Exactly solvable pieces for the spin-1/2 Heisenberg model on the J₁–J₂ hyperoctagon lattice, J = (1, 3/4)

Spins 1/2 sit on the infinite J₁–J₂ hyperoctagon lattice. Its 3D cell has four sites (A1 to A4), and A2(0,1,0) is A2 shifted by (0,1,0) cells. Each cell's 18 bonds form two symmetry classes:
class 1, J₁ = 1: A1–A2(0,1,0), A1–A3(0,0,−1), A1–A4, A2–A3(1,0,0), A2–A4, A3–A4 (first neighbours, making a connected net)
class 2, J₂ = 3/4: A1–A2, A1–A2(−1,0,−1), A1–A3, A1–A3(1,1,0), A1–A4(0,1,0), A1–A4(0,0,−1), A2–A3, A2–A3(0,−1,−1), A2–A4(1,0,0), A2–A4(0,−1,0), A3–A4(−1,0,0), A3–A4(0,0,1) (second neighbours, making separate nets)
H = Σ J Sᵢ·Sⱼ counts each bond once, with ħ = 1. Bound the ground-state energy per site, e.

Decimal bounds are rounded outwards (lower ones down, upper ones up). Gaps and percentages come from the printed numbers.

Let cₖ be the mean of ⟨S·S⟩ over class k. The classes have 3/2 and 3 bonds per site, so e = (3/2)c₁ + (9/4)c₂. An operator inequality on a small piece, averaged over its symmetry copies, constrains c₁ and c₂ in any state. Minimizing e under such constraints gives a lower bound. A piece's sites are numbered as listed, and a sum of spins shares its letter with its quantum number.

Single bonds allow −3/4 ≤ c₁, c₂ ≤ 1/4, so e ≥ −45/16, with the optimum c = (−3/4, −3/4).

Stars.
(a) On the four-arm star {A1, A2, A4, A2(0,1,0), A3(0,0,−1)}, K = S₂+S₃+S₄+S₅ and T = S₁+K give S₁·K = (1/2)T(T+1) − (1/2)K(K+1) − 3/8, with minimum −3/2 at (K, T) = (2, 3/2) (next −1 at (1, 1/2), then 0 at (0, 1/2)). Its bonds 1–3, 1–4, 1–5 (class 1) and 1–2 (class 2) give 3c₁ + c₂ ≥ −3/2, which the last optimum's −3 violates.
(b) On the nine-arm star {A1, A2, A3, A4, A2(0,1,0), A3(0,0,−1), A4(0,1,0), A4(0,0,−1), A2(−1,0,−1), A3(1,1,0)}, K = S₂+…+S₁₀ and T = S₁+K give S₁·K = (1/2)T(T+1) − (1/2)K(K+1) − 3/8, with minimum −11/4 at (K, T) = (9/2, 4) (next −9/4 at (7/2, 3), then −7/4 at (5/2, 2)). Its bonds 1–4, 1–5, 1–6 (class 1) and 1–2, 1–3, 1–7, 1–8, 1–9, 1–10 (class 2) give 3c₁ + 6c₂ ≥ −11/4, which the last optimum's −27/4 violates.
By (a) and (b), e = (3/20)(3c₁ + c₂) + (7/20)(3c₁ + 6c₂) ≥ −9/40 − 77/80 = −19/16, now at c = (−5/12, −1/4).

Simplices.
(c) On the triangle {A1, A2, A4}, T = S₁+S₂+S₃ gives S₁·S₂ + S₁·S₃ + S₂·S₃ = (1/2)T(T+1) − 9/8, with minimum −3/4 at T = 1/2 (next 3/4 at 3/2). Its bonds 1–3, 2–3 (class 1) and 1–2 (class 2) give 2c₁ + c₂ ≥ −3/4, which the last optimum's −13/12 violates.
(d) The triangle {A1, A2, A3} has the levels of (c). Its three bonds of class 2 give 3c₂ ≥ −3/4, which the last optimum's −3/4 just meets.
By (c) and (d), e = (3/4)(2c₁ + c₂) + (1/2)(3c₂) ≥ −9/16 − 3/8 = −15/16, now at c = (−1/4, −1/4).

Complete multipartite pieces gain nothing, as c = (−1/4, −1/4) still satisfies the one inequality kept for these pieces: 4c₁ + 4c₂ ≥ −3, from equal weights on the complete bipartite graph of 2 + 4 sites {A1, A4, A2, A3, A2(0,1,0), A3(0,0,−1)}.

Pieces with weighted inner bonds.
(e) On the 6-site piece {A1, A4, A2, A3, A2(0,1,0), A3(0,0,−1)}, K = S₃+S₄, L = S₅+S₆, M = K+L and T = S₁+S₂+M give S₁·S₂ + S₁·M + S₂·M + S₅·S₆ + S₃·S₄ = (1/2)T(T+1) − (1/2)M(M+1) + (1/2)L(L+1) + (1/2)K(K+1) − 9/4, with minimum −9/4 at (K, L, M, T) = (0, 0, 0, 0), (0, 1, 1, 0) and (1, 1, 2, 1) (next −5/4), up to swapping like groups of sites. Its five class-1 and six class-2 bonds give 5c₁ + 6c₂ ≥ −9/4, which the last optimum's −11/4 violates.
(f) On the three-triangle windmill {A1, A2, A3, A4(0,1,0), A3(1,1,0), A4(0,0,−1), A2(−1,0,−1)}, K = S₂+S₃, L = S₄+S₅, M = S₆+S₇, N = K+L+M and T = S₁+N give 2S₁·N + S₆·S₇ + S₄·S₅ + S₂·S₃ = T(T+1) − N(N+1) + (1/2)M(M+1) + (1/2)L(L+1) + (1/2)K(K+1) − 3, with minimum −13/4 at (K, L, M, N, T) = (0, 0, 1, 1, 1/2), (0, 1, 1, 2, 3/2) and (1, 1, 1, 3, 5/2) (next −9/4), up to swapping like groups of sites. Its nine bonds of class 2, counted with their weights, give 15c₂ ≥ −13/4, which the last optimum's −15/4 violates.
By (e) and (f), e = (3/10)(5c₁ + 6c₂) + (3/100)(15c₂) ≥ −27/40 − 39/400 = −309/400, now at c = (−19/100, −13/60).

Trial states give upper bounds.
Point the spins in a plane, with A1 at 0°, A2 at 60°, A3 at 210°, A4 at 210°, and turn them by 60°, 300° and 60° per cell along the three axes. Then c₁ = (1/12)cos 0° + (1/6)cos 150° and c₂ = (1/12)cos 60° + (1/6)cos 150°, so e ≤ −0.3225.
Put A3 and A4 down and A1 and A2 up in every cell. Then 4 of 6 and 8 of 12 bonds are antiparallel, so c = (−1/12, −1/12) and e ≤ −5/16 = −0.3125.
On each antiparallel bond, with i up and j down, now apply exp(−2iθ SˣᵢSʸⱼ), and write s = sin θ, u = cos θ. These gates commute, and a partner of spin S shortens a site's mean spin by u^(2S). Summing 2S over a site's partners gives m = 6. With g = uᵐ⁻¹, a gated bond's ⟨S·S⟩ is multiplied by gᵢgⱼ + s(gᵢ + gⱼ), and any other's by u^(2S) for each partner that its ends don't share:
  c₁ = (1/12)u⁴ − (1/6)u¹⁰ − (1/3)su⁵
  c₂ = (1/12)u⁸ − (1/6)u¹⁰ − (1/3)su⁵
At s = 0.24, c ≈ (−0.11885, −0.12713) and e ≤ −0.4643.
Or isolate the bonds {A1, A2(0,1,0)} and {A3, A4}, repeated in every cell. Rotation-averaged ground states make all other bonds vanish. So e ≤ (−2 × 3/4)/4 = −3/8 = −0.375.

Each row keeps the pieces above it, except in the last column. Gaps run from the exact fractions above to the −0.4643 of the gated state, relative to its magnitude.
pieces added | inequalities kept for these pieces (the strongest for each left side) | e ≥ | gap | e ≥ from these and single bonds
single bonds | 4 | −2.8125 | 506% | −2.8125
stars | 7 | −1.1875 | 156% | −1.1875
simplices | 3 | −0.9375 | 102% | −0.9375
complete multipartite pieces | 1 | −0.9375 | 102% | −1.6875
pieces with weighted inner bonds | 50 | −0.7725 | 66% | −0.7725
The last column also rests on:
  for complete multipartite pieces, e = (3/4)c₂ + (3/8)(4c₁ + 4c₂) ≥ −9/16 − 9/8 = −27/16
Of the inequalities kept in all rows together, 54 aren't printed above, as no bound in the table needs them.

So −0.7725 ≤ e ≤ −0.4643. The gated state leaves slack 0.8930 in (e) and 1.3431 in (f). Multiplied by 3/10 and 3/100, that is 87% and 13% of the gap of 0.3082. With e ≤ −0.4643, single bonds and the lettered inequalities force −0.408 ≤ c₁ ≤ 0.016; −0.217 ≤ c₂ ≤ 0.066.

Varying J₂ alone also uses:
  9c₁ + 3c₂ ≥ −3, from weights 3 (1–2, 1–3, 1–4) and 1 (2–3, 2–4, 3–4) on the tetrahedron {A1, A4, A2(0,1,0), A3(0,0,−1)}
  7c₁ + 4c₂ ≥ −9/4, from weights 3 (1–2) and 1 (1–3, 1–4, 1–5, 1–6, 2–3, 2–4, 2–5, 2–6) on the 6-site piece {A1, A4, A2, A3, A2(0,1,0), A3(0,0,−1)}
The bound is then a broken line:
J₂ | optimal c | e ≥
0 to 1/6 | (−5/12, 1/4) | −5/8 + (3/4)J₂
1/6 to 2/7 | (−7/20, 1/20) | −21/40 + (3/20)J₂
2/7 to 3/5 | (−9/44, −9/44) | −27/88 − (27/44)J₂
3/5 to 2 | (−19/100, −13/60) | −57/200 − (13/20)J₂